Boundary terms in a cluster bound for the Hubbard model with exchange on the simple hexagonal lattice at n = 3/5

Spin-½ electrons move on an infinite three-dimensional lattice. The bond vectors, in the lattice basis, are of two types:
  α: (1,0,0), (0,1,0), (1,1,0), with t = 1, J = −1
  β (between layers): (0,0,1), with t = 0.25, J = −0.06
Each site has eight bonds.

  H = Σ_bonds [−t T_ij + J S_i·S_j] + Σ_sites U d_i,

with T_ij = Σ_σ (c†_iσ c_jσ + h.c.), n_i = n_i↑ + n_i↓, d_i = n_i↑ n_i↓ and S_i the spin at i. Here U = 16. There are n = 3/5 electrons per site, and e is the ground-state energy per site.

Take the cluster 001 010 011 021 111 121, with sites numbered 1 to 6 in that order. Sites are named by position, so 100 is the site at (1,0,0). Which equalities between the means of equivalent operators raise its lower bound on e most, starting from equal weights?

Bounds are rounded outwards (lower ones down, upper ones up). Gaps and percentages come from the printed numbers.

Averaging a ground state over the lattice's symmetries keeps its energy and gives equivalent terms equal means. So if a cluster operator h has the same total coefficient, for each type of term, as one cell of H − μ Σ n_i, then e − 0.6μ = ⟨h⟩, which is at least the lowest level λ of h over all sectors of particle number and Sᶻ. Each bound has its own best μ, and a cluster's means refer to a mixture of the lowest states of h with the right density. The cluster has the bonds α 13 15 34 35 36 46 56, β 23. Equal weights give
  h = −(3/7)(T_13 + T_15 + T_34 + T_35 + T_36 + T_46 + T_56) − 0.25 T_23 + (8/3)(d_1 + d_2 + d_3 + d_4 + d_5 + d_6) − (3/7)(S_1·S_3 + S_1·S_5 + S_3·S_4 + S_3·S_5 + S_3·S_6 + S_4·S_6 + S_5·S_6) − 0.06 S_2·S_3 − μ[(1/6)(n_1 + n_2 + n_3 + n_4 + n_5 + n_6)],
and e ≥ −1.9726 at μ ≈ 0.44. The largest sector has 400 states. Some of the means that should agree are (uncertified)
  d_1 0.012, d_2 0.002, d_3 0.037, d_5 0.023;
  T_13 0.699, T_15 0.863, T_35 0.874, T_56 0.766;
  S_1·S_3 −0.054, S_1·S_5 −0.097, S_3·S_5 −0.113, S_5·S_6 −0.064;
  n_1 0.533, n_2 0.946, n_3 0.565, n_5 0.511.

Upper bounds come from trial states. Uncorrelated sites, filled at random so as to minimize just the on-site terms, have energy 0. A Hartree–Fock state (local spins up to 0.30, a net spin of 0.30 per site) gives e ≤ −1.1437. Separate rods holding 7/12 of the bonds, in matrix-product states of bond dimension 50, give e ≤ −1.0034. A gap is the distance from a lower bound to −1.1437, relative to the energy 1.1437 gained over the uncorrelated sites.

If operators F and G are equivalent in the lattice, a multiple of F − G may be added to h, and the best one forces ⟨F⟩ = ⟨G⟩. Below, operators are averaged over the permutations generated by (1 4)(5 6). We write X_ij = Σ_σ (c†_iσ c_jσ + h.c.) n_i,−σ and Y_ij = Σ_σ (c†_iσ c_jσ + h.c.)(n_i,−σ − n_j,−σ)². For the five types of operator whose means disagree most, among simple ones on up to three orbitals, imposing just the most violated relation gives
  n_2 − n_5, with mean 0.435: e ≥ −1.9461;
  n_2 T_35 − n_2 T_13, with mean 0.180: e ≥ −1.9388;
  T_35 − T_13, with mean 0.175: e ≥ −1.9511;
  n_3 T_15 − n_5 T_13, with mean 0.162: e ≥ −1.9377;
  Y_35 − Y_13, with mean 0.132: e ≥ −1.9511.
Each step below makes such trials and keeps the best, reoptimizing all coefficients. An arrow is a translation, and ~ another symmetry.
step | F | G | their sites | ⟨F⟩, ⟨G⟩ before | both after | lower bound | its rise as a share of the starting gap
1 | n_3 T_15 | n_5 T_13 | 011 001 111 ~ 111 001 011 | 0.378, 0.216 | 0.278 | −1.9377 | 4.2%
2 | n_2 | n_3 | 010 → 011 | 0.928, 0.505 | 0.563 | −1.8967 | 4.9%
3 | n_5 T_12 | n_1 T_25 | 111 001 010 ~ 001 010 111 | 0.216, −0.088 | 0.076 | −1.8828 | 1.7%
4 | n_1 T_36 | n_5 T_34 | 001 011 121 ~ 111 011 021 | 0.568, 0.323 | 0.449 | −1.8605 | 2.7%
5 | X_32 | X_23 | 011 010 ~ 010 011 | 0.122, 0.028 | 0.060 | −1.8448 | 1.9%
6 | Y_35 | Y_56 | 011 111 ~ 111 121 | 0.353, 0.180 | 0.315 | −1.8301 | 1.8%
7 | X_53 | X_13 | 111 011 ~ 001 011 | 0.176, 0.110 | 0.144 | −1.8205 | 1.2%
8 | T_15 | T_35 | 001 111 ~ 011 111 | 0.785, 0.708 | 0.736 | −1.8170 | 0.4%
9 | X_35 | X_51 | 011 111 ~ 111 001 | 0.182, 0.127 | 0.151 | −1.8055 | 1.4%
10 | n_1 T_56 | n_5 T_46 | 001 111 121 ~ 111 021 121 | 0.488, 0.421 | 0.447 | −1.8023 | 0.4%
11 | n_1 | n_3 | 001 → 011 | 0.619, 0.574 | 0.600 | −1.7986 | 0.4%
12 | n_2 T_35 | n_2 T_13 | 010 011 111 ~ 010 001 011 | 0.523, 0.403 | 0.465 | −1.7966 | 0.2%

At step 9 the largest mismatch, 0.098 between n_2 T_56 and n_2 T_15, would have gained 0.0004, against 0.0115 for the one kept. Steps 1, 3, 4, 5, 6, 7, 9, 10 and 12 bring in operators that h did not contain. Rounded to three decimals, the final certificate, at μ = 1.156, adds to h
  0.128(n_3 T_15 − n_5 T_13) + 0.211(n_2 − n_3) + 0.071(n_5 T_12 − n_1 T_25) + 0.119(n_1 T_36 − n_5 T_34) + 0.298(X_32 − X_23) + 0.188(Y_35 − Y_56) + 0.595(X_53 − X_13) + 0.305(T_15 − T_35) + 0.537(X_35 − X_51) + 0.108(n_1 T_56 − n_5 T_46) + 0.166(n_1 − n_3) + 0.024(n_2 T_35 − n_2 T_13).
With 0, 1, 2, … electrons the lowest levels are about 0.00, −1.69, −2.472, −2.490, −2.490, −2.491, −2.13, −0.68, 1.32, 3.64, 6.43, 9.72, 13.69. The proved minimum gives e ≥ −2.4907 + 1.156 × 0.6 = −1.7971. A separate certificate, not shown, has less rounded coefficients, and its own minimum over all particle numbers gives −1.7966.

Optimizing the weights of H's terms imposes 12 relations and gives −1.7862. Whole families, with P_ij = c†_i↑ c†_i↓ c_j↓ c_j↑ + h.c., S_ij = ½ c†_i σ c_j + h.c. (σ being the Pauli matrices) and R_kij = c†_k↑ c†_k↓ (c_i↓ c_j↑ + c_j↓ c_i↑) + h.c., add to that:
family | more relations | lower bound | share of that gap closed
+ S_k·S_ij | 15 | −1.7433 | 6.7%
+ R_kij | 15 | −1.7439 | 6.6%
+ n_k T_ij | 15 | −1.7466 | 6.2%
+ X_ij | 11 | −1.7513 | 5.4%
+ d_k T_ij | 15 | −1.7525 | 5.2%
+ T_ij | 1 | −1.7543 | 5.0%
+ n_k S_i·S_j | 15 | −1.7574 | 4.5%
+ Y_ij | 4 | −1.7716 | 2.3%
+ P_ij | 4 | −1.7741 | 1.9%
+ n_i d_j | 11 | −1.7800 | 1.0%
+ S_i·S_j | 1 | −1.7801 | 0.9%
+ d_k S_i·S_j | 15 | −1.7811 | 0.8%
+ n_k n_i n_j | 4 | −1.7848 | 0.2%
+ the families on up to two orbitals together | 40 | −1.7361 | 7.8%
+ the families on up to three orbitals together | 134 | −1.7091 | 12%
The first eight families' largest mismatches at the optimized weights are S_5·S_26 −0.011 against S_1·S_25 −0.139; R_123 0.080 against R_523 0.011; n_5 T_12 0.346 against n_1 T_25 −0.176; X_21 0.103 against X_52 0.032; d_5 T_12 0.009 against d_1 T_25 −0.012; T_12 0.497 against T_25 −0.096; n_1 S_2·S_5 0.034 against n_5 S_1·S_2 −0.022; Y_12 0.165 against Y_25 0.042.
The families n_i n_j and d_i d_j, with eight relations in all, gain next to nothing alone and have no row. The last row took 15 s from a warm start, and the twelve chosen relations reach 67% of its gain over their starting point.

The gap 0.5654 of the best bound splits among the terms of H by the difference of their uncertified means:
term | coefficient per site | mean in the bound | in the best trial state | part of the gap
d_i | 16 | 0.0203 | 0.0000 | −0.325
T_ij on α bonds | −3 | 0.7118 | 0.2862 | 1.277
S_i·S_j on α bonds | −3 | −0.0754 | 0.0849 | −0.481
T_ij on β bonds | −0.25 | 0.5117 | 0.1014 | 0.103
S_i·S_j on β bonds | −0.06 | −0.0526 | 0.0894 | −0.009

Result: −1.7091 ≤ e ≤ −1.1437, a gap of 49%. The lower bound comes from adding the families on up to three orbitals together, by a separate certificate that is not shown.